A decomino in the magnetic field B = 1.5

■ ■ ■ ·
■ ■ ■ ■
■ ■ ■ ·

These unit squares have the origin at the picture's lower left corner. Bound the lowest eigenvalue λ₁ of the continuum (−i∇ − A)², with curl A = B and hard walls.

Bounds, including that on |A|, are rounded outwards (lower ones down, upper ones up). Percentages come from the printed bounds.

The flux is 1.5×10/2π = 2.39 quanta. Take A = B(−0.6y + 0.9, 0.4x − 0.6).

hull corner | A/B | squared
(0, 3) | (−0.9, −0.6) | 1.17
(0, 0) | (0.9, −0.6) | 1.17
(3, 0) | (0.9, 0.6) | 1.17
(4, 1) | (0.3, 1) | 1.09
(4, 2) | (−0.3, 1) | 1.09
(3, 3) | (−0.9, 0.6) | 1.17

So |A| ≤ 1.09B, and by the triangle inequality no √λₙ moves faster than 1.09 per unit of B. If the bound so carried for level n exceeds Ritz value n − 1, Lehmann–Goerisch restores tight lower bounds below n. Each step thus spends at least one level. At B = 0, where Lehmann–Goerisch starts the chain from Liu's bound on a higher level, 2.1102 ≤ λ₁ ≤ 2.1104. Each row carries one bound to the next field, checks it against the Ritz value below it, and encloses λ₁ there.

at the old B | new B | carried bound | Ritz | λ₁
λ₁₃ ≥ 21.46 | 0.18 | (√21.46 − 0.1962)² ≥ 19.68 | λ₁₂ ≤ 19.61 | 2.115 to 2.116
λ₁₂ ≥ 19.58 | 0.24 | (√19.58 − 0.0654)² ≥ 19.00 | λ₁₁ ≤ 18.89 | 2.118 to 2.119
λ₁₀ ≥ 18.62 | 0.62 | (√18.62 − 0.4142)² ≥ 15.21 | λ₉ ≤ 15.15 | 2.167 to 2.168
λ₉ ≥ 15.09 | 0.67 | (√15.09 − 0.0545)² ≥ 14.66 | λ₈ ≤ 14.59 | 2.176 to 2.177
λ₈ ≥ 14.48 | 0.94 | (√14.48 − 0.2943)² ≥ 12.32 | λ₇ ≤ 12.24 | 2.240 to 2.241
λ₇ ≥ 12.19 | 1.03 | (√12.19 − 0.0981)² ≥ 11.51 | λ₆ ≤ 11.45 | 2.266 to 2.267
λ₆ ≥ 11.40 | 1.15 | (√11.40 − 0.1308)² ≥ 10.53 | λ₅ ≤ 10.42 | 2.304 to 2.305
λ₅ ≥ 10.33 | 1.5 | (√10.33 − 0.3815)² ≥ 8.023 | λ₄ ≤ 7.323 | 2.43802 to 2.43813

After 8 steps with 1046 quintic functions (2.7 s), 2.43802 ≤ λ₁ ≤ 2.43813, a width of 0.034% of the magnetic shift, which is about 2.43813 − 2.1102 = 0.32793. Also 4.315 ≤ λ₂ ≤ 4.317 and 6.935 ≤ λ₃ ≤ 6.939. The Landau bound λ₁ ≥ B reaches 62% of λ₁, and the diamagnetic bound, which is the field-free 2.1102, reaches 87%. Uncertified, the field-free state has the position covariance C ≈ [0.325, 0; 0, 0.288], so its shift B² det C/tr C ≈ 0.344 in the best linear gauge is 1.05 times the true one.